The order of the levels of a one-electron model of Si⁺

In the continuum in three dimensions, H = −½∇² + V(r) in atomic units, with V(r) = −(2 + 12/(1 + 2.3(e^(1.4r) − 1)))/r. The parameters are round model values. A level's label starts with its number of radial nodes plus ℓ + 1. In what order do the bound levels come, as 13 spin-½ particles fill them, and how short a proof does each step have?

Bounds are rounded outwards (lower ones down, upper ones up), and each staircase's heights away from the curve that it bounds, sometimes with an extra margin. Gaps between levels come from the printed numbers.

At a fixed energy ε, w = √r times the radial function obeys w″ = Qw in the variable ln r, with Q = (ℓ + ½)² + 2r²(V − ε). By Sturm's theorem its zeros count the sector's levels below ε, and raising Q can only remove zeros. So a staircase above Q can prove that one level is below ε, and a staircase below Q that the next is above. The table lists consecutive levels from a validated integration, with the running number of states. It then gives the gap to the next level, between the middles of their intervals and relative to the lower one's binding energy, a separating ε, and the fewest steps found for the two staircases, with at most 60 each and round radii.

level | E between | states | gap | ε | steps
1s | −67.33 and −67.32 | 2 | 91% | −25 | 5 + 4
2s | −6.266 and −6.265 | 4 | 24% | −5.5 | 52 + 19
2p | −4.776 and −4.775 | 10 | 82% | −2 | 6 + 8
3s | −0.8758 and −0.8757 | 12 | 32% | −0.7 | 30 + 22
3p | −0.5920 and −0.5919 | 18 | 50% | −0.4 | 10 + 13
4s | −0.2971 and −0.2970 | 20 | 12% | −0.272 | 48 + 20
3d | −0.2610 and −0.2609 | 30 | 11% | −0.25 | 25 + 34
4p | −0.2328 and −0.2327 | 36 | 34% | −0.19 | 14 + 19
5s | −0.1536 and −0.1535 | 38 | – | – | –
In this model the 13 particles leave five places free in 3p.

Two of these pairs of staircases are written out below. On a step of height ±k², let a be k times its length in ln r. Then y = w′/w becomes k(y + k tanh a)/(k + y tanh a) for +k², and k(y − k tan a)/(k + y tan a) for −k². A finite first step starts w at y = k, and the last step adds a zero if it's entered with y < −k. A wall is an infinitely high step, which starts w at zero or ends the count. Each row gives the radius where a step ends, its height (proved in interval arithmetic), a, the new y and the zeros so far. The proof itself uses unrounded a and y.

For 3p < −0.4, Q = 2.25 − 4r + 0.8r² − 240r/(23e^(1.4r) − 13), and a staircase above Q must give at least two zeros:
r | height | a | y | zeros
0.091 | 2.26 | – | 1.503 | 0
0.165 | 0.23 | 0.2854 | 0.8747 | 0
0.245 | −0.86 | 0.3666 | 0.3807 | 0
0.36 | −1.71 | 0.5033 | −0.2923 | 0
0.72 | −2.53 | 1.103 | −5.399 | 0
2.35 | −3.66 | 2.263 | −0.7020 | 1
3.2 | −2.73 | 0.5101 | −2.134 | 1
4.3 | −0.26 | 0.1507 | −6.062 | 1
7.2 | 14.92 | 1.991 | 4.572 | 2
∞ | wall | – | – | 2

For 4s > −0.4, Q = 0.25 − 4r + 0.8r² − 240r/(23e^(1.4r) − 13), and a staircase below Q must give at most three zeros:
r | height | a | y | zeros
0.0054 | 0.1 | – | 0.3162 | 0
0.0125 | −0.09 | 0.2518 | 0.1881 | 0
0.021 | −0.31 | 0.2889 | 0.02054 | 0
0.033 | −0.6 | 0.3501 | −0.2598 | 0
0.051 | −1 | 0.4353 | −0.8245 | 0
0.083 | −1.63 | 0.6218 | −3.238 | 0
0.245 | −3.72 | 2.088 | 0.03930 | 1
0.37 | −4.59 | 0.8832 | −2.513 | 1
3.2 | −6.02 | 5.293 | 0.4781 | 3
4.2 | −4.74 | 0.5920 | −0.8592 | 3
5.2 | −2.57 | 0.3424 | −1.768 | 3
6.6 | 1.04 | 0.2431 | −2.600 | 3
∞ | 8.69 | – | k ≈ 2.948 | 3

For 4p < −0.19, Q = 2.25 − 4r + 0.38r² − 240r/(23e^(1.4r) − 13), and a staircase above Q must give at least three zeros:
r | height | a | y | zeros
0.083 | 2.26 | – | 1.503 | 0
0.145 | 0.37 | 0.3394 | 0.9415 | 0
0.205 | −0.61 | 0.2705 | 0.5434 | 0
0.28 | −1.34 | 0.3609 | 0.09043 | 0
0.38 | −2.03 | 0.4351 | −0.5554 | 0
1.05 | −2.7 | 1.670 | 3.628 | 1
1.7 | −4.42 | 1.013 | 0.06861 | 1
3.9 | −5.18 | 1.890 | 7.657 | 2
6.5 | −7.7 | 1.417 | −0.5462 | 2
7.8 | −5.83 | 0.4402 | −1.884 | 2
9.1 | −2.68 | 0.2524 | −3.280 | 2
11 | 4.24 | 0.3905 | −6.166 | 2
15.5 | 31.55 | 1.926 | 15.03 | 3
∞ | wall | – | – | 3

For 5s > −0.19, Q = 0.25 − 4r + 0.38r² − 240r/(23e^(1.4r) − 13), and a staircase below Q must give at most four zeros:
r | height | a | y | zeros
0.0052 | 0.1 | – | 0.3162 | 0
0.0125 | −0.1 | 0.2774 | 0.1761 | 0
0.0205 | −0.3 | 0.2710 | 0.02196 | 0
0.0285 | −0.5 | 0.2330 | −0.1448 | 0
0.041 | −0.8 | 0.3253 | −0.4722 | 0
0.06 | −1.2 | 0.4171 | −1.184 | 0
0.086 | −1.7 | 0.4694 | −3.419 | 0
0.21 | −3.4 | 1.646 | 0.8216 | 1
0.275 | −4 | 0.5393 | −0.3013 | 1
0.39 | −4.8 | 0.7654 | −2.773 | 1
0.95 | −6.3 | 2.235 | 0.1805 | 2
1.45 | −6.9 | 1.111 | −4.497 | 2
3.2 | −9.1 | 2.388 | −0.6945 | 3
7.5 | −10.4 | 2.747 | 0.5957 | 4
8.6 | −8.4 | 0.3967 | −0.5692 | 4
9.9 | −6.1 | 0.3477 | −1.598 | 4
11.5 | −2.2 | 0.2222 | −2.555 | 4
14 | 4.5 | 0.4173 | −3.273 | 4
∞ | 18.7 | – | k ≈ 4.324 | 4